Two-dimensional C⁴⁺ in a cavity of radius 0.4: a lower bound from the local energy, built term by term

Electrons 1 and 2 move in the xy plane around a fixed nucleus of charge 6. Their distances from it are a and b, and from each other u, and ∇ acts on the coordinates of both. A hard wall confines them to a ≤ 0.4 and b ≤ 0.4. E is the ground-state energy. In atomic units
  H = −∇²/2 + V, with V = −6/a − 6/b + 1/u.
A large variational calculation gives E ≈ −129.942 (computed). The task is to prove a lower bound without a basis set.

Use Hylleraas's coordinates s = a + b, t = a − b and u. Let p = ab, and let c = (a² + b² − u²)/(2ab) be the cosine of the angle at the nucleus. So V = 1/u − 6s/p, and the configurations are |t| ≤ u ≤ s, with a ≤ 0.4 and b ≤ 0.4. The lowest state is unique and has no nodes, so it is a function of s, t and u that is even in t. With Δ = ∇²,
  |∇s|² = 2, |∇t|² = 2, |∇u|² = 2, ∇s·∇t = 0, ∇s·∇u = s(1 − c)/u, ∇t·∇u = t(1 + c)/u, Δs = s/p, Δt = −t/p, Δu = 2/u.

The local energy of φ = exp(−S) is
  W = Hφ/φ = V + ΔS/2 − |∇S|²/2.
For any state ψ of this form, integration by parts gives ⟨ψ|H − W|ψ⟩ = ∫|∇ψ − ψ∇φ/φ|²/2 ≥ 0, so E ≥ inf W (Barta's inequality). Here S must be finite inside the region. It may have cusps, but no kink across a surface, which would add a delta function to W. W is concave in the coefficients of S, so optimizing them is a convex problem with one constraint for each configuration, and only a few constraints are active. Adding a multiple of f to S changes W at the rate Δf/2 − ∇S·∇f. It can raise the best bound by at most its coefficient times the sum of these rates, weighted by the active constraints' Lagrange multipliers. Limits are for ε → 0⁺. Where W diverges, the constraint is that its leading coefficient is not negative, and the rates are those of that coefficient. The rates use the printed coefficients. Multipliers and optimized values are only computed. The multipliers add up to 1, apart from those where W diverges, and negligible ones are left out. “Proved” means that W ≥ the bound, with its denominators cleared, was verified rigorously for all configurations by Bernstein subdivision. Proved bounds are rounded down, and the gaps and their percentages come from the bounds and E as printed.

Start with S = αs + βu + γ(ln(0.16 − a²) + ln(0.16 − b²)), for which
  W = (β + 1)/u − β² + (α − 12)s/(2p) − 2γ/(0.16 − a²) − 2γa²/(0.16 − a²)² − 2γ/(0.16 − b²) − 2γb²/(0.16 − b²)² − (α − γa/(0.16 − a²) − γb/(0.16 − b²))² − (γb/(0.16 − b²) − γa/(0.16 − a²))² − βs(1 − c)(α − γa/(0.16 − a²) − γb/(0.16 − b²))/u − βt(1 + c)(γb/(0.16 − b²) − γa/(0.16 − a²))/u.
With γ = −0.003, β = −0.08 and α = 12, E ≥ −141.4 is proved, which leaves a gap of 11 to the computed E.
At the optimum, the active constraints are:
  (1) s = 0.369, t = 0.33, u = 0.33 (in line on the same side of the nucleus): multiplier 0.86
  (2) s = 0.667, t = 0, u = 0.59 (124° apart as seen from the nucleus): multiplier 0.14
Constraint (2) lies on t = 0, where
  W = −β²(s² − u²)/s² + 2(α − 12)/s + (β + 1)/u − 400γ/(16 − 25s²) − 10000γs²/(16 − 25s²)² − (α + βu/s − 100γs/(16 − 25s²))².

Each new term comes from a scan of simple ones, with constants sized from the variational wave function. Every candidate in turn is added, with all the coefficients roughly optimized, and one is picked by how much of the gap it closes, with a penalty for a long Δf. The other candidates shown are sampled afterwards, favouring those that gain, but leaving out any that beat it or nearly tie. Pairs of the candidates shown are tried too, though some may be skipped. A pair is kept only if it looks clearly better than those tried that include the term picked and have no tiny coefficient. The search also tries dropping a term that it added earlier, or changing any constant in it. These tries are reported only when they are adopted.

Round 1. About 80 candidates are tried for a term δf, including these:
  f = su, Δf = 2s(2 − c)/u + su/p.
  f = t²/u, Δf = −2t²(1 + 2c)/u³ + 4/u − 2t²/(up).
  f = s³, Δf = 12s + 3s³/p.
  f = u²/(s + u), Δf = 2(4s³ − s²u − 2su² − 3t²u)/((s + u)²(s² − t²)).
With all the coefficients optimized again:
  f | rates at (1), (2) | weighted sum | best δ | bound
  su | 2.2, −24 | −1.5 | −0.12 | −141.0
  t²/u | −51, 3.4 | −43 | −0.14 | −135.9
  s³ | 3.45, −23.9 | −0.38 | no gain (meaning under about 1% of what is left to gain)
  u²/(s + u) | 3.0, −9.3 | 1.3 | 0.31 | −140.8
Keep t²/u, so that S = αs + βu + γ(ln(0.16 − a²) + ln(0.16 − b²)) + δt²/u.
With δ = −0.14, γ = −0.002, β = −0.2 and α = 11.75, E ≥ −136 is proved, which leaves a gap of 6.1.
At the optimum, the active constraints are:
  (1) s = 0.4, t = 0.289, u = 0.325 (65° apart as seen from the nucleus): multiplier 1
  (2) s = 2ε, t = ε, u = 2ε (both at the nucleus, in line on opposite sides of the nucleus): εW → 4α/3 + β/2 + 11δ/24 − 31/2, multiplier 9.7

Round 2. About 80 candidates are tried for a term ηf, including these:
  f = t²/(0.05 + s), Δf = 4/(0.05 + s) − 2t²/(p(0.05 + s)) − st²/(p(0.05 + s)²) + 4t²/(0.05 + s)³.
  f = a³ + b³, Δf = 9s.
  f = t²u/s², Δf = 2t²(1 + 4c)/(s²u) + 4u/s² + 12t²u/s⁴ − 4t²u/(s²p).
  f = a² + b², Δf = 8.
With all the coefficients optimized again:
  f | rates at (1), (2) | weighted sum | best η | bound
  t²/(0.05 + s) | 2.7, 0 | 2.7 | no gain
  a³ + b³ | −2.4, 0 | −2.4 | −2.8 | −134.3
  t²u/s² | 13, 0.042 | 13 | 0.016 | −135.8
  a² + b² | −5.2, 0 | −5.2 | −2.0 | −133.9
Keep a² + b², so that S = αs + βu + γ(ln(0.16 − a²) + ln(0.16 − b²)) + δt²/u + η(a² + b²).
With η = −2, δ = −0.14, γ = −0.2, β = −0.3 and α = 11.82, E ≥ −134.1 is proved, which leaves a gap of 4.2.
At the optimum, the active constraints are:
  (1) s = 0.144, t = 0.078, u = 0.11 (80° apart as seen from the nucleus): multiplier 0.61
  (2) s = 0.304, t = 0.23, u = 0.23 (in line on the same side of the nucleus): multiplier 0.27
  (3) s = 0.04, t = 0.015, u = 0.04 (in line on opposite sides of the nucleus): multiplier 0.12

Round 3. About 80 candidates are tried for a term ζf, including these:
  f = u²/(0.2 + s), Δf = 8/(0.2 + s) − 4s(1 − c)/(0.2 + s)² − su²/(p(0.2 + s)²) + 4u²/(0.2 + s)³.
  f = ln(0.05 + u²), Δf = 160/(1 + 20u²)².
  f = u³/s², Δf = 6u(1 + 2c)/s² + 12u³/s⁴ − 2u³/(s²p).
  f = u³/(0.05 + s)², Δf = 18u/(0.05 + s)² − 12su(1 − c)/(0.05 + s)³ − 2su³/(p(0.05 + s)³) + 12u³/(0.05 + s)⁴.
  f = u(s² + t²), Δf = 2(s² + t² + 12u²)/u.
With all the coefficients optimized again:
  f | rates at (1), (2), (3) | weighted sum | best ζ | bound
  u²/(0.2 + s) | 3.0, 11, 5.5 | 5.5 | 0.33 | −132.7
  ln(0.05 + u²) | 9.6, 22, 39 | 16 | 0.12 | −132.9
  u³/s² | 22, 39, −64 | 16 | 0.027 | −133.7
  u³/(0.05 + s)² | 11, 27, 4.1 | 14 | 0.089 | −133.0
  u(s² + t²) | 0.52, 0.25, 0.41 | 0.43 | 0.63 | −133.7
Keep u²/(0.2 + s), so that S = αs + βu + γ(ln(0.16 − a²) + ln(0.16 − b²)) + δt²/u + η(a² + b²) + ζu²/(0.2 + s).
With ζ = 0.33, η = −3, δ = −0.12, γ = −0.28, β = −0.593 and α = 11.92, E ≥ −132.9 is proved, which leaves a gap of 3.0.
At the optimum, the active constraints are:
  (1) s = 0.153, t = 0.082, u = 0.106 (63° apart as seen from the nucleus): multiplier 0.64
  (2) s = 0.298, t = 0.265, u = 0.298 (in line on opposite sides of the nucleus): multiplier 0.18
  (3) s = 0.121, t = 0, u = 0.047 (46° apart as seen from the nucleus): multiplier 0.18
  (4) s = ε, t = 0, u = ε (both at the nucleus, in line on opposite sides of the nucleus): εW → 2α + β + 2δ − 23, multiplier 0.44
  (5) s = 0.4 − ε + 0.003ε², t = 0.4 − ε, u = 0.4 − ε + 0.003ε² (electron 2 at the nucleus, electron 1 at the wall, in line on opposite sides of the nucleus): ε²W → −γ²/2 + 1000α/3 − γ/2 − 2000δ/3 − 4000ζ/27 − 4000, multiplier 0.0052

Round 4. About 80 candidates are tried for a term κf, including these:
  f = s², Δf = 4 + 2s²/p.
  f = t², Δf = 4 − 2t²/p.
  f = a⁴ + b⁴, Δf = 16a² + 16b².
  f = st²/(s² + t²), Δf = 4s(s⁴ − 7s²t² + 4t⁴)/((s² + t²)²(s² − t²)).
  f = s³.
  f = ln(0.01 + s²), Δf = 4/(0.01 + s²) + 2s²/(p(0.01 + s²)) − 8s²/(0.01 + s²)².
With all the coefficients optimized again:
  f | rates at (1), (2), (3), (4), (5) | weighted sum | best κ | bound
  s² | 0.52, 7.0, 0.40, 0, 270 | 3.1 | 0.39 | −132.31
  t² | 0.54, −13, 2, 0, −270 | −3.0 | −0.39 | −132.31
  a⁴ + b⁴ | 0.046, −0.41, 0.038, 0, 0 | −0.038 | −13 | −132.40
  st²/(s² + t²) | −4.1, −19, 17, 2, −170 | −3.0 | −0.037 | −132.65
  s³ | 0.58, 4.0, 0.44, 0, 160 | 2.0 | 0.40 | −132.26
  ln(0.01 + s²) | −68, 35, −80, 0, 1600 | −43 | −0.024 | −132.30
Keep s³, so that S = αs + βu + γ(ln(0.16 − a²) + ln(0.16 − b²)) + δt²/u + η(a² + b²) + ζu²/(0.2 + s) + κs³.
With κ = 0.4, ζ = 0.46, η = −4, δ = −0.09, γ = −0.37, β = −0.694 and α = 11.94, E ≥ −132.4 is proved, which leaves a gap of 2.5.
At the optimum, the active constraints are:
  (1) s = 0.145, t = 0.081, u = 0.092 (43° apart as seen from the nucleus): multiplier 0.51
  (2) s = 0.174, t = 0.126, u = 0.174 (in line on opposite sides of the nucleus): multiplier 0.37
  (3) s = 0.111, t = 0, u = 0.036 (38° apart as seen from the nucleus): multiplier 0.06
  (4) s = 0.62, t = 0, u = 0.07 (13° apart as seen from the nucleus): multiplier 0.04
  (5) s = 0.3, t = 0.25, u = 0.3 (in line on opposite sides of the nucleus): multiplier 0.02
  (6) s = ε, t = 0, u = ε (both at the nucleus, in line on opposite sides of the nucleus): εW → 2α + β + 2δ − 23, multiplier 1.2

Round 5. About 80 candidates are tried for a term νf, including these:
  f = t²/(0.01 + u²), Δf = 4/(0.01 + u²) − 2t²/(p(0.01 + u²)) − 8t²(2 + c)/(0.01 + u²)² + 16t²u²/(0.01 + u²)³.
  f = t⁴/(0.05 + s)³, Δf = 24t²/(0.05 + s)³ − 4t⁴/(p(0.05 + s)³) − 3st⁴/(p(0.05 + s)⁴) + 24t⁴/(0.05 + s)⁵.
  f = su², Δf = 4s(3 − c) + su²/p.
  f = (s² + t²)², Δf = 48(s² + t²).
  f = a⁴ + b⁴.
  f = u², Δf = 8.
With all the coefficients optimized again:
  f | rates at (1), (2), (3), (4), (5), (6) | weighted sum | best ν | bound
  t²/(0.01 + u²) | −110, 41, 180, 130, 38, 0 | −24 | −0.0081 | −132.15
  t⁴/(0.05 + s)³ | 9.8, 9.9, 0, 0, 1.4, 0 | 8.7 | 0.021 | −132.12
  su² | 0.53, 0.049, 0.43, 2.2, −2.0, 0 | 0.36 | 0.073 | −132.24
  (s² + t²)² | 0.30, 0.39, 0.17, −16, −0.68, 0 | −0.35 | −4.5 | −131.92
  a⁴ + b⁴ | 0.045, 0.034, 0.033, −1.7, −0.38, 0 | −0.038 | −22 | −132.05
  u² | 3.3, −3.9, 3.5, 3.7, −10, 0 | 0.40 | 0.076 | −132.24
Keep (s² + t²)², so that S = αs + βu + γ(ln(0.16 − a²) + ln(0.16 − b²)) + δt²/u + η(a² + b²) + ζu²/(0.2 + s) + κs³ + ν(s² + t²)².
With ν = −4, κ = 2.4, ζ = 0.5, η = −8.3, δ = −0.08, γ = −0.95, β = −0.71 and α = 11.935, E ≥ −131.98 is proved, which leaves a gap of 2.0.
At the optimum, the active constraints are:
  (1) s = 0.136, t = 0.075, u = 0.084 (39° apart as seen from the nucleus): multiplier 0.53
  (2) s = 0.152, t = 0.076, u = 0.152 (in line on opposite sides of the nucleus): multiplier 0.32
  (3) s = 0.353, t = 0.203, u = 0.353 (in line on opposite sides of the nucleus): multiplier 0.11
  (4) s = 0.31, t = 0.15, u = 0.15 (in line on the same side of the nucleus): multiplier 0.04
  (5) s = ε, t = 0, u = ε (both at the nucleus, in line on opposite sides of the nucleus): εW → 2α + β + 2δ − 23, multiplier 2.6
  (6) s = 0.8 − ε, t = 0, u = ε (electrons 1 and 2 together, both at the wall): ε²W → −4γ² − 4γ, multiplier 0.013

Round 6. About 70 candidates are tried for a term τf, including these:
  f = t²u/(0.05 + s)³, Δf = 2t²(3 + 2c)/(u(0.05 + s)³) + 4u/(0.05 + s)³ − 2t²u/(p(0.05 + s)³) + 6st²(c − 1)/(u(0.05 + s)⁴) − 3st²u/(p(0.05 + s)⁴) + 24t²u/(0.05 + s)⁵.
  f = u³, Δf = 18u.
  f = a⁴ + b⁴.
  f = t⁴/(0.5 + s)³, Δf = 24t²/(0.5 + s)³ − 4t⁴/(p(0.5 + s)³) − 3st⁴/(p(0.5 + s)⁴) + 24t⁴/(0.5 + s)⁵.
  f = t²/s, Δf = 4/s + 4t²/s³ − 3t²/(sp).
  f = u²/(s + u).
With all the coefficients optimized again:
  f | rates at (1), (2), (3), (4), (5), (6) | weighted sum | best τ | bound
  t²u/(0.05 + s)³ | 73, 21, 18, 36, 0, 0 | 49 | 0.0075 | −131.62
  u³ | 0.69, −0.21, −6.1, 1.4, 0, 0 | −0.32 | no gain
  a⁴ + b⁴ | 0.043, 0.047, −0.46, −0.11, 0, 0 | −0.017 | −7.1 | −131.83
  t⁴/(0.5 + s)³ | 0.20, 0.20, 0.69, 0.50, 0, 0 | 0.27 | 2.0 | −131.48
  t²/s | 8.3, 9.5, 6.4, 8.6, 2, 0 | 14 | 0.031 | −131.56
  u²/(s + u) | 9.9, −11, −12, 8.2, 0.25, 0 | 1.4 | 0.22 | −131.81
Keep t⁴/(0.5 + s)³, so that S = αs + βu + γ(ln(0.16 − a²) + ln(0.16 − b²)) + δt²/u + η(a² + b²) + ζu²/(0.2 + s) + κs³ + ν(s² + t²)² + τt⁴/(0.5 + s)³.
With τ = 2, ν = −4.4, κ = 2.5, ζ = 0.45, η = −8.4, δ = −0.074, γ = −1, β = −0.665 and α = 11.91, E ≥ −131.54 is proved, which leaves a gap of 1.6.

In all, S = 11.91s − 0.665u − (ln(0.16 − a²) + ln(0.16 − b²)) − 0.074t²/u − 8.4(a² + b²) + 0.45u²/(0.2 + s) + 2.5s³ − 4.4(s² + t²)² + 2t⁴/(0.5 + s)³
gives E ≥ −131.54. The gap is 14% of the first one. Optimized, all the terms give −131.48, and leaving out one that was added earlier would give:
  without t²/u: −133.5
  without a² + b²: −134.7
  without u²/(0.2 + s): −133.2
  without s³: −132.5
  without (s² + t²)²: −132.2